Half molecule, half atom: a lower bound for masses 1, 0.8 and 0.1 and charges −1, −1 and 1

In the 3D continuum (ħ = 1), three particles with masses 1, 0.8 and 0.1 and charges −1, −1 and 1 have
H = p₁²/2 + 5p₂²/8 + 5p₃² + 1/r₁₂ − 1/r₁₃ − 1/r₂₃.
E is the bottom of the spectrum at zero total momentum.

Final and intermediate bounds are rounded outwards (lower ones down, upper ones up), with their coefficients and those of P rounded in the safe direction. Gaps come from the printed bounds.

1. The split. H is the sum of a molecule with 1 and 2 fixed and an atom with 3 fixed, so E is at least the sum of their lowest energies:
H′ = 5p₃² + 0.9(1.05/r₁₂ − 1/r₁₃ − 1/r₂₃),
H″ = p₁²/2 + 5p₂²/8 + 0.055/r₁₂ − 1/(10r₁₃) − 1/(10r₂₃).
By scaling, H′ is at least 0.1·0.9² times the least value of ε + 1.05/R, where ε is the lowest level of h = −∇²/2 − 1/r₁ − 1/r₂ with centres R apart.

2. The molecule at a few distances. Put ξ = (r₁ + r₂)/R, η = (r₂ − r₁)/R, x = η² and ψ = (ξ + c)^σ·e^(−pξ)P(x), with σ = 2R/(2p) − 1. Then hψ/ψ + 2p²/R² = (GP/P − f)/(2r₁r₂), where y = 1/(ξ + c),
f = σ[2pc + σ + 1 − 2(p(c² − 1) + cσ)y + (σ − 1)(c² − 1)y²] and GP = (1 − x)(p²P − 2P′ − 4xP″) + 4xP′.
By Barta's inequality, P > 0 and GP ≥ P·max f prove that h is at least −2p²/R². P comes from the power series, and a polynomial is nonnegative on [0, 1] if its coefficients' running sums are.
R = 1.4, p = 1.14: σ = 2.8/2.28 − 1 ≈ 0.22807, and c = 0.9 gives f ≤ 0.749 + 0.006y + 0.034y² ≤ 0.762 for 0 < y ≤ 1/1.9. P = 1 + 0.26x has GP − 0.762P = 0.0176 + 0.400176x − 0.337896x² ≥ 0. So R²ε ≥ −2.5992.
R = 3.8, p = 2.43: σ = 7.6/4.86 − 1 ≈ 0.56379, and c = 0.895 gives f ≤ 3.334 − 0.023y + 0.049y² ≤ 3.336 for 0 < y ≤ 1/1.895. P = 1 + 1.284x + 0.424x² + 0.066x³ has GP − 3.336P = 0.0009 + 0.0095676x + 0.007322x² + 0.4378698x³ − 0.3897234x⁴ ≥ 0. So R²ε ≥ −11.8098.
R = 9.8, p = 5.41: σ = 19.6/10.82 − 1 ≈ 0.81146, and c = 0.928 gives f ≤ 9.618 − 0.003y + 0.022y² ≤ 9.623 for 0 < y ≤ 1/1.928. P = 1 + 9.82x + 18.5x² + 14.8x³ + 6.66x⁴ + 1.97x⁵ has GP − 9.623P = 0.0051 + 0.566782x + 2.021608x² − 2.07237x³ − 0.111514x⁴ + 60.475301x⁵ − 57.658157x⁶ ≥ 0. So R²ε ≥ −58.5362.

3. Between them. R²ε is concave, since in units of R the operator R²h is linear in R. So it lies above its chords, and for U = ε + 1.05/R:
R ≤ 0.75: the united atom gives R²ε ≥ −2R², and U ≥ −0.6.
0.75 to 1.4: R²ε ≥ 0.576 − 2.268R, so U ≥ 0.576/R² − 1.218/R ≥ −0.644, with the minimum at R ≈ 0.946.
1.4 to 3.8: R²ε ≥ 2.774 − 3.838R, so U ≥ 2.774/R² − 2.788/R ≥ −0.701, with the minimum at R ≈ 1.99.
3.8 to 9.8: R²ε ≥ 17.784 − 7.788R, so U ≥ 17.784/R² − 6.738/R ≥ −0.639, with the minimum at R ≈ 5.28.
R ≥ 9.8: ε rises with R (Lieb and Simon), so U ≥ −58.5362/9.8² ≥ −0.610.
So H′ ≥ −0.1·0.9²·0.701 ≥ −0.05679.

4. The atom. Without 0.055/r₁₂ the ground state is exp(−r₁₃/10 − 0.08r₂₃), at −0.005 − 0.004 = −0.009, and the next level is 0.003 higher. The bare ground state has ⟨r₁₂⟩ = 3/0.2 + 3/0.16 − (3·0.1² + 7·0.1·0.08 + 3·0.08²)/(2·0.18³) ≤ 24.74, so by Cauchy–Schwarz 0.055/r₁₂ is at least 0.055/24.74 times its projector. That lifts this one state and leaves the next level where it is.
H″ ≥ −0.009 + min(0.055/24.74, 0.003) ≥ −0.00678. Together, E ≥ −0.05679 − 0.00678 = −0.06357.

5. Bazley's bound on the whole of H. With p₃² dropped, the bare state exp(−r₁₃ − 0.8r₂₃) has ⟨r₁₂⟩ ≤ 2.474, and the same projection gives E ≥ −0.9 + min(1/2.474, 0.3) = −0.6.

6. A trial state. Any state's mean energy bounds E from above. Put r₁₂ = x + y, r₁₃ = x + z, r₂₃ = y + z, with volume r₁₂r₁₃r₂₃ dx dy dz. For the weight exp(−αx − βy − γz), let Π = αβγ. In units of 1/Π³, the overlap (the integral of 1) is 2(α + β + γ)(αβ + αγ + βγ) − 4Π, and the integral of 1/r₁₂ is 2α²β² + (α + β + γ)Π. By parts, ψ = e^(−F) has ⟨p²⟩ = ⟨∇²F⟩/2. Take ψ = exp(−r₁₂/2 − 11r₁₃/2).
ψ² has (α, β, γ) = (12, 1, 11), Π = 132 and overlap 2·24·155 − 4·132 = 6912. 1/r₁₂ gives 2·12² + 3168 = 3456, 1/r₁₃ gives 2·132² + 3168 = 38016 and 1/r₂₃ gives 2·11² + 3168 = 3410.
Then p₁² gives (1/2)·3456 + (11/2)·38016 = 210816, p₂² gives (1/2)·3456 = 1728 and p₃² gives (11/2)·38016 = 209088. The kinetic energy is (1/2)·210816 + (5/8)·1728 + 5·209088 = 1151928 and the net attraction is −3456 + 38016 + 3410 = 37970.
Multiplying the exponents by λ gives ⟨H⟩ ≤ 166.66λ² − 5.4933λ. At λ ≈ 0.01648, E ≤ −5.4933²/(4·166.66) ≤ −0.04526. That fails to prove binding: an atom with the other particle far away does better, E ≤ −1/22 ≤ −0.04545.

Result: −0.06357 ≤ E ≤ −0.04545. Relative to the separate atom's binding, 0.04545, the gaps are 39.9% (molecule plus atom) and 1220% (Bazley).

Second case. Three particles with masses 1, 0.8 and 0.1 and charges −1, −1 and 5/4 have
H = p₁²/2 + 5p₂²/8 + 5p₃² + 1/r₁₂ − 5/(4r₁₃) − 5/(4r₂₃).

1. The split.
H′ = 5p₃² + 1.125(0.85/r₁₂ − 1/r₁₃ − 1/r₂₃),
H″ = p₁²/2 + 5p₂²/8 + 7/(160r₁₂) − 1/(8r₁₃) − 1/(8r₂₃).
By scaling, H′ is at least 0.1·1.125² times the least value of ε + 0.85/R, where ε is the lowest level of h = −∇²/2 − 1/r₁ − 1/r₂ with centres R apart.

2. The molecule at a few distances.
R = 1, p = 0.856: σ = 2/1.712 − 1 ≈ 0.16822, and c = 0.92 gives f ≤ 0.4615 − 0.0078y + 0.0215y² ≤ 0.4633 for 0 < y ≤ 1/1.92. P = 1 + 0.134x has GP − 0.4633P = 0.001436 + 0.107368424x − 0.098186624x² ≥ 0. So R²ε ≥ −1.465472.
R = 1.8, p = 1.37: σ = 3.6/2.74 − 1 ≈ 0.31387, and c = 0.9 gives f ≤ 1.187 − 0.013y + 0.041y² ≤ 1.192 for 0 < y ≤ 1/1.9. P = 1 + 0.3424x + 0.0343x² has GP − 1.192P = 0.0001 + 0.00040976x + 0.06684151x² − 0.06437767x³ ≥ 0. So R²ε ≥ −3.7538.
R = 2.8, p = 1.93: σ = 5.6/3.86 − 1 ≈ 0.45078, and c = 0.9 gives f ≤ 2.220 − 0.035y + 0.048y² ≤ 2.22 for 0 < y ≤ 1/1.9. P = 1 + 0.752x + 0.159x² has GP − 2.22P = 0.0009 + 0.0107848x + 0.6181543x² − 0.5922591x³ ≥ 0. So R²ε ≥ −7.4498.
R = 5.3, p = 3.18: σ = 10.6/6.36 − 1 ≈ 0.66667, and c = 0.9 gives f ≤ 4.928 + 0.006y + 0.043y² ≤ 4.944 for 0 < y ≤ 1/1.9. P = 1 + 2.58x + 1.55x² + 0.43x³ has GP − 4.944P = 0.0084 + 0.102072x + 0.021028x² + 4.608192x³ − 4.348332x⁴ ≥ 0. So R²ε ≥ −20.2248.

3. Between them. R²ε is concave, since in units of R the operator R²h is linear in R. So it lies above its chords, and for U = ε + 0.85/R:
R ≤ 0.66: the united atom gives R²ε ≥ −2R², and U ≥ −0.713.
0.66 to 1: R²ε ≥ 0.282 − 1.748R, so U ≥ 0.282/R² − 0.898/R ≥ −0.714, with the minimum at R = 0.66.
1 to 1.8: R²ε ≥ 1.395 − 2.861R, so U ≥ 1.395/R² − 2.011/R ≥ −0.725, with the minimum at R ≈ 1.39.
1.8 to 2.8: R²ε ≥ 2.899 − 3.696R, so U ≥ 2.899/R² − 2.846/R ≥ −0.699, with the minimum at R ≈ 2.04.
2.8 to 5.3: R²ε ≥ 6.858 − 5.11R, so U ≥ 6.858/R² − 4.26/R ≥ −0.662, with the minimum at R ≈ 3.22.
R ≥ 5.3: ε rises with R (Lieb and Simon), so U ≥ −20.2248/5.3² = −0.72.
So H′ ≥ −0.1·1.125²·0.725 ≥ −0.0918.

4. The atom. Without 7/(160r₁₂) the ground state is exp(−r₁₃/8 − r₂₃/10), at −1/128 − 1/160 = −9/640, and the next level is 3/640 higher. The bare ground state has ⟨r₁₂⟩ = 3/(1/4) + 3/0.2 − (3·(1/8)² + 7·(1/8)·0.1 + 3·0.1²)/(2·0.225³) ≤ 19.79, so by Cauchy–Schwarz 7/(160r₁₂) is at least (7/160)/19.79 times its projector.
H″ ≥ −9/640 + min((7/160)/19.79, 3/640) ≥ −0.0119. Together, E ≥ −0.0918 − 0.0119 = −0.1037.

5. Bazley's bound on the whole of H. With p₃² dropped, the bare state exp(−5r₁₃/4 − r₂₃) has ⟨r₁₂⟩ ≤ 1.979, and the same projection gives E ≥ −45/32 + min(1/1.979, 15/32) = −0.9375.

6. A trial state. Take ψ = exp(−r₁₂/2 − 2r₁₃ − 2r₂₃).
ψ² has (α, β, γ) = (5, 5, 8), Π = 200 and overlap 2·18·105 − 4·200 = 2980. 1/r₁₂ gives 2·25² + 3600 = 4850, 1/r₁₃ gives 2·40² + 3600 = 6800 and 1/r₂₃ gives 2·40² + 3600 = 6800.
Then p₁² gives (1/2)·4850 + 2·6800 = 16025, p₂² gives (1/2)·4850 + 2·6800 = 16025 and p₃² gives 2·6800 + 2·6800 = 27200. The kinetic energy is (1/2)·16025 + (5/8)·16025 + 5·27200 = 1232225/8 and the net attraction is −4850 + (5/4)·6800 + (5/4)·6800 = 12150.
Multiplying the exponents by λ gives ⟨H⟩ ≤ 51.69λ² − 4.077λ. At λ ≈ 0.03944, E ≤ −4.077²/(4·51.69) ≤ −0.0803.

Result: −0.1037 ≤ E ≤ −0.0803. Relative to the trial state's total binding, 0.0803, the gaps are 29.1% (molecule plus atom) and 1067% (Bazley). A large basis gives −0.0898 (uncertified), 0.0139 above the lower bound and 0.0095 below the upper.